Replacing the long-range repulsion in a 10-dot piece of the triangular lattice by a short-range lower bound

The dots, with one orbital each, lie on a triangular grid:

 1   2
   3   4   5
 6       7   8
   9  10

The 14 nearest-neighbour bonds are 1–2–3–4–5, 7–8, 9–10, 1–3, 2–4, 3–6, 4–7, 5–7, 5–8, 6–9 and 7–10. The Hamiltonian is H = −t Σ hᵢⱼ + U Σ nᵢ↑nᵢ↓ + Σ Vᵢⱼnᵢnⱼ, where hᵢⱼ = Σσ (c†ᵢσ cⱼσ + h.c.) hops along a bond. Here t = 1 and U = 20, so energies are in units of t. The last sum has each pair of dots once. At r spacings apart, Vᵢⱼ is 6/r rounded to 0.01.

E₀ is the lowest energy of this finite extended Hubbard model with four electrons. How much of the repulsion can a short-range model keep, while staying below it as an operator?

Bounds are rounded outwards (lower ones down, upper ones up), and the uniform repulsion W is rounded down. Errors come from the printed numbers.

Up to one-body terms the repulsion is ½Σᵢⱼ Vᵢⱼnᵢnⱼ, with Vᵢᵢ = U. Its rows for inequivalent dots are:
dot 1: 20.00, 6.00, 6.00, 3.46, 2.27, 3.46, 2.27, 1.73, 2.27, 2.00
dot 2: 6.00, 20.00, 6.00, 6.00, 3.46, 3.00, 3.00, 2.27, 2.27, 2.27
dot 3: 6.00, 6.00, 20.00, 6.00, 3.00, 6.00, 3.46, 2.27, 3.46, 3.00
dot 4: 3.46, 6.00, 6.00, 20.00, 6.00, 3.46, 6.00, 3.46, 3.00, 3.46
dot 6: 3.46, 3.00, 6.00, 3.46, 2.27, 20.00, 3.00, 2.00, 6.00, 3.46
dot 9: 2.27, 2.27, 3.46, 3.00, 2.27, 6.00, 3.46, 2.27, 20.00, 6.00

Put xᵢ = nᵢ − ρᵢ, with ρ = (0.7, 0.33, 0.22, 0.3, 0.33, 0.3, 0.22, 0.7, 0.6, 0.3) rounded from the symmetry-averaged density of H's numerical ground state, so that Σxᵢ = 0; all eigenvalues below are on such neutral vectors. If V − W is positive semidefinite on them, dropping ½x·(V − W)x can only lower the energy. This is Onsager's argument, and it leaves the repulsion W and a one-body potential. The simpler model's ground state, tried in the full H, also gives an upper bound. A uniform on-site W can be as large as V's least eigenvalue, 11.615, whose charge pattern is (0.20, −0.19, −0.42, 0.55, −0.19, 0.25, −0.42, 0.20, −0.25, 0.25). With W = 11.61, the dropped term's mean in H's numerical ground state is spread over V's eigenvectors as follows.

eigenvalue v | ⟨x²⟩ along it | ½(v − 11.61)⟨x²⟩
11.615 | 0.3159 | 0.001
12.480 | 0.4532 | 0.197
12.604 | 0.2246 | 0.112
13.585 | 0.3584 | 0.354
14.419 | 0.2491 | 0.350
16.396 | 0.2048 | 0.490
16.458 | 0.1614 | 0.391
22.902 | 0.0657 | 0.371
25.243 | 0.0771 | 0.526

A small semidefinite program then chooses, for each of three ranges, a W that is positive semidefinite on neutral vectors and makes that mean nearly least, and V − W ⪰ 0 is checked exactly after rounding. The table has one entry of each symmetry class where some W isn't 0.

dot or pair | V | W on-site | W up to one bond | W up to two bonds
1 | 20.00 | 13.41 | 16.82 | 18.26
2 | 20.00 | 13.39 | 16.17 | 16.97
3 | 20.00 | 11.05 | 15.58 | 16.89
4 | 20.00 | 8.91 | 15.26 | 16.91
6 | 20.00 | 13.23 | 15.05 | 16.93
9 | 20.00 | 11.07 | 15.56 | 15.23
1–2 | 6.00 | 0 | 3.01 | 3.73
1–3 | 6.00 | 0 | 2.56 | 3.73
2–3 | 6.00 | 0 | 2.42 | 3.30
2–4 | 6.00 | 0 | 1.93 | 3.06
3–4 | 6.00 | 0 | 2.00 | 2.99
3–6 | 6.00 | 0 | 1.81 | 3.00
6–9 | 6.00 | 0 | 1.80 | 2.27
1–4 | 3.46 | 0 | 0 | 1.11
1–6 | 3.46 | 0 | 0 | 1.46
2–5 | 3.46 | 0 | 0 | 0.44
2–6 | 3.00 | 0 | 0 | 0.73
2–7 | 3.00 | 0 | 0 | 0.30
3–7 | 3.46 | 0 | 0 | 0.36
3–9 | 3.46 | 0 | 0 | 0.01
4–6 | 3.46 | 0 | 0 | 0.69
6–10 | 3.46 | 0 | 0 | 0.40

Each interacting model's energy is certified by Cholesky factorization in every spin sector, in about 0.3 s. The best determinant found, which breaks spin symmetry with |n↑ − n↓| up to 0.81, gives 12.147, which is 0.738 above the last row's upper bound. Errors are measured from that bound, as shares of this correlation energy.

W | largest eigenvalue of V − W | dropped term's mean in H's state | Σ⟨nᵢ↑nᵢ↓⟩ in the simpler model | E₀ ≥ | E₀ ≤ | lower bound's error
none (Hartree) | 25.24 | 15.041 | 0.57 | −11.791 | 22.899 | 3144%
uniform on-site | 13.63 | 2.792 | 0.03 | 8.079 | 12.100 | 451%
on-site | 12.64 | 2.115 | 0.03 | 8.935 | 11.937 | 335%
up to one bond | 4.24 | 0.530 | 0.02 | 10.826 | 11.467 | 79%
up to two bonds | 3.04 | 0.163 | 0.02 | 11.237 | 11.417 | 23%
all of V | 0.00 | 0.000 | 0.02 | 11.408 | 11.409 | –

Cutting V off in the fluctuations x, while keeping the one-body potential, isn't safe. Taking U alone or U and the bonds' Vᵢⱼ as W leaves least eigenvalues of −8.39 and −8.26 in V − W, and gives energies of about 16.301 and 11.310, the first of which is above E₀.